Casimir bounds for Ni₁₀ as a 10-site fragment of the face-centred cubic lattice

All 10 sites are Ni²⁺ (s = 1). H = Σ J Sᵢ·Sⱼ over 21 bonds (model values, cm⁻¹):
J = 4 on 1–4, 1–6, 1–8, 2–4, 2–5, 2–6, 2–7, 2–9, 3–5, 3–7, 3–10, 4–6, 4–8, 4–9, 5–7, 5–9, 5–10, 6–8, 6–9, 7–9, 7–10
Bound E₀, the lowest of its 59,049 energies, by splitting H into solvable pieces.

Bounds are rounded outwards (lower ones down, upper ones up). Gaps, the slack and its shares come from the printed numbers.

If H is a sum of pieces, E₀ is at least the sum of their lowest eigenvalues. S(A) sums the spins on the sites A, so S(A)² = Σ s(s+1) + 2Σ Sᵢ·Sⱼ. Two such spins of sizes a and b, coupled to c (written a ⊗ b → c), have S(A)·S(B) = [c(c+1) − a(a+1) − b(b+1)]/2. Images are under the 64 symmetries generated by (1 8), (5 7), (3 10), (1 3)(4 5)(6 7)(8 10) and (2 9).

Minimizing each bond, E₀ ≥ −21×4×1×(1 + 1) = −168. That would need S₂·S(4,5,6,7,9) = −5×2 = −10, below its minimum −6.

A star is a site with some of its neighbours. A linear program shares the couplings among stars:
  2 S₂·S(4,5,6,7,9) ≥ −2×1×(5 + 1) = −12; likewise S₉·S(2,4,5,6,7)
  2 S₄·S(1,2,6,8,9) ≥ −2×1×(5 + 1) = −12; likewise S₅·S(2,3,7,9,10), S₆·S(1,2,4,8,9) and S₇·S(2,3,5,9,10)
  2 S₁·S(4,6,8) ≥ −2×1×(3 + 1) = −8; likewise S₃·S(5,7,10), S₈·S(1,4,6) and S₁₀·S(3,5,7)
Pairs in several pieces get their full J: 2×2 = 4 on 1–4, 1–8, 2–4, 2–9, 4–6 (and pairs equivalent by symmetry). So E₀ ≥ −2×12 − 4×12 − 4×8 = −104. No weights do better: ⟨Sᵢ·Sⱼ⟩ = −1.5 on 1–4, 1–6, 3–5, 3–7, 4–8, 5–10, 6–8, 7–10; −1 on 1–8, 2–4, 2–5, 2–6, 2–7, 3–10, 4–6, 4–9, 5–7, 5–9, 6–9, 7–9; −2 on 2–9 obeys all such inequalities at this energy. But it makes S(1,4,6,8)² = 8 + 2×(−4×1.5 − 2×1) = −8, below its minimum 0.

Adding triangles and tetrahedra:
  2 S₂·S(4,5,6,7) ≥ −2×1×(4 + 1) = −10; likewise S₉·S(4,5,6,7)
  2 S(1,4,6,8)² ≥ 0; likewise S(3,5,7,10)²
  S(2,4,6,9)² ≥ 0; likewise S(2,5,7,9)²
  −2 S₄·S₆ ≥ −2×1×1 = −2; likewise S₅·S₇
Pairs in several pieces get their full J: 2×2 = 4 on 2–4, 2–9; 4 + 2 − 2 = 4 on 4–6 (and pairs equivalent by symmetry). Subtract the squares' s(s+1) terms, 24×2 = 48. So E₀ ≥ −2×10 − 2×2 − 48 = −72. Bicliques such as S(2,9)·S(4,5,6,7) gain nothing.

S(A)², S(B)² and S(A)·S(B) commute, so mixed pieces are solvable too, bonded or not:
  4 S(4,6)·S(1,2,8,9) + 2 S(4,6)² + S(1,2,8,9)² is least at 2 ⊗ 4 → 2: 4×(−10) + 2×6 + 20 = −8 [2 images]
  −2 S(1,8)·S(2,9) + S(1,8)² is least at 2 ⊗ 2 → 4: −2×4 + 6 = −2 [2 images]
Pairs in several pieces get their full J: 2 − 2 = 0 on 1–2; 2×2 = 4 on 1–8, 2–9 (and pairs equivalent by symmetry). Subtract the squares' s(s+1) terms, 20×2 = 40. So E₀ ≥ −2×8 − 2×2 − 40 = −60.

Any state's mean energy bounds E₀ from above. A collinear state with 4, 5, 6, 7 down frustrates 1–8, 2–9, 3–10, 4–6, 5–7 and gives −16×4 + 5×4 = −44. In a coupled state Sᵢ acts as gᵢS(A) (projection theorem), with g = 1 at first. Joining A to B adds the energy K times the product S(A)·S(B), where K = Σ J gᵢgⱼ over the bonds between them:
  Align S(1,2,8,9) to 4: g = 1/4, inner bonds 2×4×1 = 8.
  Align S(3,10) to 2: g = 1/2, inner bonds 4×1 = 4.
  Align S(4,6) to 2: g = 1/2, inner bonds 4×1 = 4.
  Align S(5,7) to 2: g = 1/2, inner bonds 4×1 = 4.
  S(1,2,8,9) with S(4,6), 4 ⊗ 2 → 2: product (6 − 20 − 6)/2 = −10, K = 8×4×(1/4)×(1/2) = 4, energy −40; g scales by (20 − 10)/6 = 5/3 and −2/3.
  S(1,2,4,6,8,9) with S(3,10), 2 ⊗ 2 → 4: product (20 − 6 − 6)/2 = 4, K = 0, energy 0; g scales by 1/2 and 1/2.
  S(1,2,3,4,6,8,9,10) with S(5,7), 4 ⊗ 2 → 2: product (6 − 20 − 6)/2 = −10, K = 4×4×(5/24)×(1/2) + 4×4×(1/4)×(1/2) = 11/3, energy −110/3.
So E₀ ≤ 8 + 3×4 − 40 − 110/3 = −170/3, with S = 2.

method | certified E₀ | relative gap to −58.412
21 bonds | ≥ −168.000 | 188%
+ 172 stars | ≥ −104.000 | 78%
+ 20 triangles and tetrahedra | ≥ −72.000 | 23%
+ 39 bicliques | ≥ −72.000 | 23%
4 pieces as above | ≥ −60.000 | 2.7%
SDP, ⟨O†O⟩ ≥ 0 for O linear in the spins (9 moments, <0.1 s) | ≥ −88.001 | 51%
SDP, O quadratic (107 moments, 0.2 s) | ≥ −59.622 | 2.1%
collinear | ≤ −44.000 | 25%
coupled | ≤ −56.666 | 3.0%
matrix-product state (19 multiplets kept, S = 2, 2 s) | ≤ −58.412 | 0

Uncertified ⟨Sᵢ·Sⱼ⟩, averaged over images, in the matrix-product state (coupled state in brackets): −1.287 (−1.250) on 1–4, 1.000 (1.000) on 1–8, −1.163 (−1.146) on 2–4, 1.000 (1.000) on 2–9, 1.000 (1.000) on 4–6. The last split's slack, −58.412 + 60 = 1.588, divides among its pieces by how far their means in that state (from unrounded correlations) exceed their minima:
piece | mean | minimum | share with images
−2 S(1,8)·S(2,9) + S(1,8)² | −1.565 | −2 | 55%
4 S(4,6)·S(1,2,8,9) + 2 S(4,6)² + S(1,2,8,9)² | −7.642 | −8 | 45%